Free energy of the spin-½ Heisenberg antiferromagnet on the hyperoctagon lattice with two types of bond at T = 3

The infinite hyperoctagon lattice has sites A, B, C and D in each cell (x,y,z). With a bare letter meaning cell 0, the bonds of type 1 are the translates of A–B, A–C(1,0,0) and A–D(0,0,−1); those of type 2 are the translates of B–C, B–D and C–D(0,1,0). Each site has Pauli matrices σ = (X, Y, Z), and H is the sum of σᵢ·σⱼ over bonds of type 1 and (1/2) σᵢ·σⱼ over bonds of type 2. Bound f = −T ln tr e^(−H/T) per site.

Bounds are rounded outwards (lower ones down, upper ones up). Gaps and their scale Δ come from the printed numbers, and Δ is rounded up.

Cover the lattice with copies of a tile of N sites. The product of their Gibbs states gives Nf ≤ −T ln tr e^(−H_tile/T) + ⟨cut bonds⟩ (Gibbs–Bogoliubov). For a lower bound, put bonds related by H's symmetries in one class, and divide each coupling in the tile by the share of its class that the tiles keep. H is then the mean of that tiling's symmetric images, and as f is concave in H, Nf is at least the scaled tile's free energy.

The tile 1 = D(0,0,−1), 2 = A, 3 = B, 4 = C(1,0,0) has these levels.
total spin 0: −3 (×2)
total spin 1: −5, 1 (×2)
total spin 2: 3
The trace is 3e^(5/3) + 2e^(1) + 6e^(−1/3) + 5e^(−1) ≈ 27.46, and the cut bonds average zero, so f ≤ −2.4845. It lacks a class of bond, and so gives no lower bound.

These are the bounds from the tiles found to keep the most squared coupling, with times that leave out that search.
N | bonds kept | f ≥ | f ≤ | time
4 | 3 of 6 | – | −2.4845 | <0.01 s
8 | 7 of 12 | −3.0489 | −2.4992 | 0.03 s
12 | 11 of 18 | −2.9274 | −2.5041 | 2 s

Now order the sites by z, then y, then x, then letter. Give each a shield, a few earlier sites, and let h be its bonds to earlier sites. By strong subadditivity, f is at least the mean over sites of ⟨h⟩ − T[S(site and shield) − S(shield)]. Each term alone is at least −T ln λmax(R), where R is e^(−h/T) traced over the site.
A has the earlier neighbour D(0,0,−1), and R = 2.434. Its shield then grows by A(−1,0,0), C(0,−1,0), D(1,0,−1), C(1,−1,0), D(1,1,−1).
B has the earlier neighbour A, and R = 2.434. Its shield then grows by A(−1,0,0), C(0,−1,0), D(0,1,−1), D(−1,0,0), D(−1,1,−1).
C has the earlier neighbours B, A(−1,0,0), and R has eigenvalues 2.121, 2.677 (×3). Its shield then grows by D(0,1,−1), D(−1,1,−1), C(−1,0,0), D(−1,0,0).
D has the earlier neighbours B, C(0,−1,0), and R has eigenvalues 2.000, 2.254 (×3). Its shield then grows by D(−1,0,0), D(−1,−1,0), C(1,−1,0), D(0,−1,0).
So −(3/4) ln(2.434 × 2.434 × 2.677 × 2.254) gives f ≥ −2.69. The Markov entropy decomposition instead minimizes that mean over density matrices that agree wherever their images under H's symmetries overlap, with shields grown to k sites. Its gap to the best tiling's f ≤ −2.5041 is given relative to Δ = 0.541, the most that the best lower bound lets f lie below −T ln 2.
k | unknown averages | f ≥ | gap/Δ | time
1 | 4 | −2.6719 | 31% | 0.2 s
2 | 6 | −2.6395 | 25% | 0.1 s
3 | 29 | −2.6215 | 22% | 0.2 s
4 | 102 | −2.6203 | 21% | 0.3 s
5 | 389 | −2.6200 | 21% | 2 s
6 | 1440 | −2.6197 | 21% | 14 s

These are some uncertified averages in the density matrices that attain those bounds, with a dash where none of them holds the sites.
average | k = 1 | k = 2 | k = 6
⟨XX⟩ on A, B | −0.409 | −0.407 | −0.406
⟨XX⟩ on B, C | −0.265 | −0.216 | −0.181
⟨ZZ⟩ on A, A(−1,0,0) | – | −0.043 | −0.017
⟨ZZ⟩ on D(0,0,−1), A(−1,0,0) | – | 0.071 | 0.009
⟨ZZ⟩ on B, A(−1,0,0) | 0.302 | 0.068 | 0.047
⟨ZZ⟩ on B, C(0,−1,0) | 0.333 | 0.333 | 0.025

For comparison, the high-temperature series −T ln 2 − (45/32)T⁻¹ − (27/32)T⁻² + (351/256)T⁻³ is no bound. It is set beside the bounds on f here.
T | k = 4 ≥ | tiles ≤ | series
12 | −8.441 | −8.421 | −8.440
6 | −4.415 | −4.371 | −4.410
3 | −2.621 | −2.504 | −2.591
3/2 | −2.119 | −1.769 | −1.946
3/4 | −2.184 | −1.516 | −0.645